Bounds on the magnetization curve of the spin-1 Heisenberg antiferromagnet on the J₁–J₂–J₃ triangular lattice, J = (1, 1/4, 1/2)

Spins 1 sit on the infinite J₁–J₂–J₃ triangular lattice. Its 2D cell has one site (A), and A(1,0) is A shifted by (1,0) cells. Each cell's nine bonds form three symmetry classes:
class 1, J₁ = 1: A–A(1,0), A–A(0,1), A–A(1,−1) (first neighbours, making a connected net)
class 2, J₂ = 1/4: A–A(1,1), A–A(2,−1), A–A(1,−2) (second neighbours, making separate nets)
class 3, J₃ = 1/2: A–A(2,0), A–A(0,2), A–A(2,−2) (third neighbours, making separate nets)
H = Σ J Sᵢ·Sⱼ − h Σ Sᶻᵢ counts each bond once, with ħ = 1. Bound the ground-state energy per site e at every h ≥ 0, and the field h* at which all spins become polarized.

Decimal bounds and ranges are rounded outwards (lower ends down, upper ends up). Gaps come from the rounded bounds.

Let c₁, c₂, c₃ be the mean of ⟨S·S⟩ over each class, and m that of ⟨Sᶻ⟩. Then e = 3c₁ + (3/4)c₂ + (3/2)c₃ − hm. A piece with total spin T has Tᶻ ≤ T, so any rising line under its levels, plotted against T, is an operator inequality in Tᶻ. Averaged over the piece's symmetry copies, it holds for these means in any state. S₁, S₂, … are a piece's spins as listed, and a sum of spins shares its letter with its quantum number.

The bond A–A(1,0) has levels −2, −1, 1 at T = 0, 1, 2, so c₁ ≥ max[−2, 2m − 2, 4m − 3].
The bond A–A(1,1) likewise gives c₂ ≥ max[−2, 2m − 2, 4m − 3].
The bond A–A(2,0) likewise gives c₃ ≥ max[−2, 2m − 2, 4m − 3].
(a) On the 6-site simplex {A, A(1,0), A(−1,0), A(0,−1), A(1,−1), A(1,−2)}, T = S₁+…+S₆ gives (the sum of all pairs' products among S₁, S₂, S₃, S₄, S₅, S₆) = (1/2)T(T+1) − 6. Its lowest level for each T is −6, −5, −3, 0, 4, 9, 15 at T = 0, 1, 2, 3, 4, 5, 6, and Tᶻ averages to 6m. So
  9c₁ + 3c₂ + 3c₃ ≥ max[−6, 6m − 6, 12m − 7, 18m − 9, 24m − 12, 30m − 16, 36m − 21].
(b) On the triangle {A, A(2,0), A(0,2)}, T = S₁+S₂+S₃ gives S₁·S₂ + S₁·S₃ + S₂·S₃ = (1/2)T(T+1) − 3. Its lowest level for each T is −3, −2, 0, 3 at T = 0, 1, 2, 3, and Tᶻ averages to 3m. So
  3c₃ ≥ max[−3, 3m − 3, 6m − 4, 9m − 6].

Minimizing e under these, with c₁ ≤ 1, c₂ ≤ 1, c₃ ≤ 1 and |m| ≤ 1, gives a broken line:
h | optimal c₁, c₂, c₃ | optimal m | e ≥
0 to 5/2 | −2/3, 1, −1 | 0 | −11/4
5/2 to 9/2 | −11/18, 1, −5/6 | 1/6 | −7/3 − (1/6)h
9/2 to 7 | −4/9, 1, −2/3 | 1/3 | −19/12 − (1/3)h
7 to 9 | −2/9, 1, −1/3 | 1/2 | −5/12 − (1/2)h
9 to 23/2 | 1/9, 1, 0 | 2/3 | 13/12 − (2/3)h
23/2 to 27/2 | 1/2, 1, 1/2 | 5/6 | 3 − (5/6)h
above 27/2 | 1, 1, 1 | 1 | 21/4 − h
As e is concave in h, and its slope is at least −1, only the corners need proof, each by a positive combination of the inequalities. For example:
  h = 0: e = (1/4)(−c₂) + (3c₁ + c₂ + c₃) + (1/2)c₃ ≥ −1/4 − 2 − 1/2 = −11/4
  h = 7: e = (1/4)(−c₂) + (3c₁ + c₂ + c₃ − 6m) + (1/2)(c₃ − 2m) ≥ −1/4 − 3 − 2/3 = −47/12
  h = 27/2: e = (1/4)(−c₂) + (3c₁ + c₂ + c₃ − 12m) + (1/2)(c₃ − 3m) ≥ −1/4 − 7 − 1 = −33/4

Trial states give upper bounds. In the cone state the spins have an azimuth advancing by 120° and 240° per cell along the axes, and one polar angle θ. So e ≤ −(3/2) sin²θ + (21/4) cos²θ − h cos θ, which is least at cos θ = (2/27)h, up to 1.
State 1 has all spins up: c₁ = 1, c₂ = 1, c₃ = 1 and m = 1, so e ≤ 21/4 − h.

The pieces are added one at a time below. Gaps are relative to 1.500, the size of the trial energy at h = 0. The last column is what the inequalities allow once e is at most the trial energy, before that is rounded.
h | e ≥ from bonds | with (a) | with (b) | e ≤ | gap | m over its saturated value
0 | −10.500 | −3.250 | −2.750 | −1.500 (cone) | 83% | ≤ 0.35
2 | −10.500 | −3.250 | −2.750 | −1.648 (cone) | 73% | ≤ 0.46
4 | −10.500 | −3.417 | −3.000 | −2.092 (cone) | 61% | ≤ 0.57
6 | −10.500 | −3.917 | −3.584 | −2.833 (cone) | 50% | 0.02 to 0.69
8 | −10.500 | −4.750 | −4.417 | −3.870 (cone) | 36% | 0.22 to 0.78
10 | −10.500 | −5.750 | −5.584 | −5.203 (cone) | 25% | 0.42 to 0.88
12 | −11.250 | −7.084 | −7.000 | −6.833 (cone) | 11% | 0.63 to 0.95

Above h = 27/2 the lower bound equals the polarized state's energy, so h* ≤ 27/2 = 13.5. The cone is lower than that state up to h = 27/2. So h* = 27/2 exactly.